Sums of squares for the gap of a 5-state chain with a matrix-product ground state

On an infinite chain with the states |0⟩, |1⟩, |2⟩, |3⟩, |4⟩, Ω has amplitudes ⋯A(s₁)A(s₂)⋯, where
A(0) = [[3,0,0], [0,0,0], [0,0,1]]
A(1) = [[0,2,0], [0,0,−1], [0,0,0]]
A(2) = [[0,0,2], [−1,0,0], [0,2,0]]
A(3) = [[0,0,1], [1,0,0], [0,1,0]]
A(4) = [[0,1,0], [0,0,0], [−1,0,0]]
In H = Σhᵢ, each h = 3P₁ + P₂ + P₃ acts on 2 adjacent sites. The P's project on the spans of these vectors:
P₁: |12⟩ + |31⟩ − |42⟩ + |43⟩; |21⟩ + |31⟩ − |42⟩ − |43⟩; |12⟩ − |21⟩ − |24⟩ − |34⟩ + |42⟩; |12⟩ + |13⟩ − |24⟩ + 2|34⟩; 2|13⟩ − |21⟩ + |24⟩ + |34⟩ + |42⟩; |00⟩ + |12⟩ − |13⟩ + 2|24⟩ + |31⟩ + |34⟩
P₂: |01⟩ − |22⟩ − |32⟩ + |40⟩; |01⟩ − |22⟩ − 2|33⟩; |01⟩ − 2|23⟩ − |32⟩ − |40⟩; |01⟩ + 3|10⟩ − |22⟩ − |23⟩; |01⟩ − 3|04⟩ + |22⟩ − |23⟩ + |33⟩
P₃: |03⟩ − |20⟩ − |30⟩ + |44⟩; |02⟩ − 2|03⟩; |02⟩ + |11⟩ − |20⟩ − |30⟩ + |41⟩; |11⟩ + 3|14⟩ + |20⟩; 2|11⟩ + |20⟩ + |30⟩ − |41⟩ + 2|44⟩
Bound the bulk gap Δ.

All bounds are rounded outwards (lower ones down, upper ones up). The percentage width comes from the printed bounds, as does the percentage after “at least”, which is rounded down.

The entries of A(s₁)A(s₂) give the 2-site states that occur in Ω:
(1,1): 9|00⟩ − 2|12⟩ + 2|13⟩ − 2|24⟩ − |34⟩ − |42⟩ + |43⟩
(1,2): 6|01⟩ + 3|04⟩ + 4|22⟩ + 2|23⟩ + 2|32⟩ + |33⟩
(1,3): 6|02⟩ + 3|03⟩ − 2|11⟩ + 2|20⟩ + |30⟩ − |41⟩
(2,1): |14⟩ − 3|20⟩ + 3|30⟩
(2,2): −2|12⟩ − |13⟩ − 2|21⟩ − |24⟩ + 2|31⟩ + |34⟩
(2,3): −|10⟩ − 2|22⟩ − |23⟩ + 2|32⟩ + |33⟩
(3,1): −|04⟩ − 2|22⟩ + 2|23⟩ − |32⟩ + |33⟩ − 3|40⟩
(3,2): 2|02⟩ + |03⟩ − 2|41⟩ − |44⟩
(3,3): |00⟩ − 2|21⟩ − |31⟩ − 2|42⟩ − |43⟩
They span 9 of 25 dimensions. Products of length 2 span all 3×3 matrices and 3 sites have exactly 9 zero-energy states. So on any longer stretch those differ only by their end indices, and Ω is the infinite chain's only one.

The transfer map E(X) = ΣA(s)XA(s)ᵀ is [[9,5,5], [2,0,1], [1,5,1]] on X₁₁,X₂₂,X₃₃ and [[0,−2,−1], [−1,0,0], [−1,5,3]] on X₁₂,X₂₃,X₃₁ (likewise transposed). From (x + 1)³x(x − 11)(x² − 4x + 1)² = 0 its top eigenvalue is λ = 11, with left eigenvector L = diag(7, 5, 4) and right R = diag(5, 1, 1). The next in modulus is 3.73, so the correlation length is 0.925.

One site has density matrix [[319,0,0,0,0], [0,33,0,0,14], [0,0,69,−3,0], [0,0,−3,36,0], [0,14,0,0,27]]/484. A single mode Σₓe^(ikx)(Oₓ − ⟨O⟩)Ω is orthogonal to Ω, so Δ is at most its energy f/S, where f and S are the Fourier sums over all x of ⟨O₀†HOₓ⟩ and of the connected Cₓ = ⟨O₀†Oₓ⟩. Cₓ and S come from unrounded values. The 9 best distinct bounds from the |s⟩⟨t| (all of these have ⟨O⟩ = 0), with k the best multiple of π/2 or π/3 for each O:
O | C₀, C₁, C₂ | f | k | S | Δ ≤
|0⟩⟨1| | 3/44, 0, 21/14641 | 0.0873 + 0.000912 cos k | π | 0.0706 | 1.23
|0⟩⟨2| | 69/484, 21/1331, 0.0171 | 0.1684 − 0.001990 cos k | 0 | 0.2355 | 0.707
|0⟩⟨3| | 9/121, 21/5324, −78/14641 | 0.08923 + 0.003064 cos k | π/3 | 0.09126 | 0.995
|0⟩⟨4| | 27/484, 15/1331, 45/5324 | 0.06601 + 0.007285 cos k | 0 | 0.1026 | 0.715
|2⟩⟨0| | 29/44, 21/1331, 0.0171 | 0.6149 − 0.1472 cos k | 0 | 0.7520 | 0.622
|2⟩⟨1| | 3/44, 5/1331, 63/29282 | 0.09094 − 0.01061 cos k | 0 | 0.08187 | 0.982
|2⟩⟨4| | 27/484, 35/2662, 24/14641 | 0.0646 + 0.00500 cos k | 0 | 0.0873 | 0.798
|3⟩⟨0| | 29/44, 21/5324, −78/14641 | 0.970 − 0.0699 cos k | π/3 | 0.676 | 1.39
|3⟩⟨4| | 27/484, −35/5324, −9/14641 | 0.0840 − 0.00863 cos k | π | 0.0681 | 1.37
Optimizing a plane wave of one tensor B that replaces the A's on 1, 2, 3 sites (36, 180, 900 parameters, 6 s) gives Δ ≤ 0.180, 0.167, 0.166 at k = 0.

Lower bounds. Let εₘ be the least nonzero level of m consecutive terms with open ends. Terms more than 1 apart commute, so their products are ≥ 0, and ‖h‖ ≤ 3. Squaring the block and adding its translates, as Knabe did, then gives Δ ≥ (mεₘ − 3)/(m − 1), which no length below makes positive. More flexibly, a semidefinite program makes Σᵢⱼhᵢhⱼ/(m − |i − j|) − γΣhᵢ/m + Y⊗1 − 1⊗Y ≥ 0 on the block, where Y acts on the excited states of m − 1 terms, within each class of strings that they connect. Over all translates Y cancels and only distant products are missing, so H² ≥ γH and Δ ≥ γ.
m | largest matrix | εₘ ≥ | unknowns in Y | γ | seconds
2 | 42 | 0.2299 | 51 | fails (≈ −0.26) | 0.05
3 | 209 | 0.1848 | 2301 | 0.150 | 7

What mattered at m = 3. Each version of that inequality is limited by a worst block state (uncertified), whose products at distance 0, 1, … add up to about the best γ, in units of its energy. With Y = 0 it has 6, 59, 35% of its energy on successive terms, whereas Y forces equal shares.
version | % of its energy in the leading parts of h | products by distance | γ
Y = 0 | P₁: 50, P₂: 31, P₃: 19 | 1.992, −2.565, 0.051 | none
no products beyond distance 1 | P₂: 47, P₃: 34, P₁: 19 | 1.3861, −1.3636 | 0.0224
full | P₂: 49, P₃: 31, P₁: 20 | 1.404, −1.318, 0.065 | 0.150
The best trial state puts 21, 50, 29% of its energy in P₁, P₂, P₃.

So 0.150 ≤ Δ ≤ 0.166, a width of 9.6% of the upper bound. The level ε₃ exceeds Δ by at least 11%. A ring of 6 sites has gap 0.164 (uncertified).